Making a bootstrap see the offset charge of a Cooper-pair box with Josephson energy −cos φ

An island has H = 4(n − g)² + V in units of e²/2C, with V = −cos φ and offset charge g = 0.2. The phase has period 2π, and n = −i d/dφ counts Cooper pairs, with no cut-off. Bound the ground energy E₀.

Bounds, including those on the charging energy, ε and the shift, are rounded outwards (lower ones down, upper ones up). Gaps and percentages come from the printed numbers.

The charging energy is 4n² − 1.6n + 0.16. With u = exp(iφ), n − g has the same commutators as n, so squares alone can't prove more than the ground energy at g = 0. But charges are integers, which makes P = n(n − 1) nonnegative.

Subtracting
  1.2n(n − 1)
leaves the charging energy 2.8n² − 0.4n + 0.16, which is at least 0.1457 for all real n. Its offset can only raise the energy, so E₀ ≥ 0.1457 + min ε, where ε is the local energy of any exp F under 2.8n² + V. Take
  F = 0.28 cos φ
  ∂F = −0.28 sin φ
  ε = −0.10976 − 0.216 cos φ + 0.10976 cos 2φ
A sum of squares proves ε ≥ −0.28, so E₀ ≥ −0.1343. With more harmonics,
  F = 0.34 cos φ − 0.01 cos 2φ
  ε = −0.1624 − 0.02896 cos φ + 0.04984 cos 2φ − 0.01904 cos 3φ + 0.00056 cos 4φ
Now ε ≥ −0.214, so E₀ ≥ −0.0683. On the charge states −1, 0, 1, 2,
  H = [5.76, −0.5, 0, 0; −0.5, 0.16, −0.5, 0; 0, −0.5, 2.56, −0.5; 0, 0, −0.5, 12.96],
and the vector (0.09, 1, 0.2, 0.01) gives E₀ ≤ 0.01751.

Level L imposes ⟨O†O⟩ ≥ 0 on products of up to L of V's exponentials, or up to L − 1 and one charge, and ⟨O†PO⟩ ≥ 0 on products of up to L − 1. The duals are checked exactly. The gap is the distance to the best upper bound, relative to the shift E₀(g) − E₀(0) ≈ 0.139.

L | free moments | lower bound without P | with P | gap | seconds
1 | 5 | −0.22 | −0.13 | 1.1 | 0.02
2 | 11 | −0.1233 | 0.0141 | 0.023 | 0.02
3 | 17 | −0.121782 | 0.017256 | 2.8×10⁻⁴ | 0.03
4 | 23 | −0.12176570 | 0.01729431 | 2.9×10⁻⁶ | 0.05

A trial state with |n| ≤ 30 gives E₀ ≤ 0.01729472. At g = 0, the last bound without P and a similar trial state put E₀(0) in [−0.12176570, −0.12176554], so the shift lies in [0.13905985, 0.13906042]. At level 2 the heaviest term with P is about 1.5 O†PO, with O ≈ 1 − 0.1u⁻¹, rounded to tenths and without any smaller terms.

kept at level 2 (selected cases) | lower bound | part of the full gain
no P | −0.1233 | 0%
only ⟨P⟩ ≥ 0 | −0.0271 | 70.0%
everything | 0.0141 | 100%

The last optimum without P has ⟨n⟩ = g and ⟨n(n − 1)⟩ = −0.13, which no integer charge allows.

As the offset varies:

g | E₀, from level 2 and a trial state
0.1 | [−0.0886, −0.0864]
0.3 | [0.1755, 0.1798]
0.4 | [0.3657, 0.3678]
0.5 | [0.47002, 0.47066]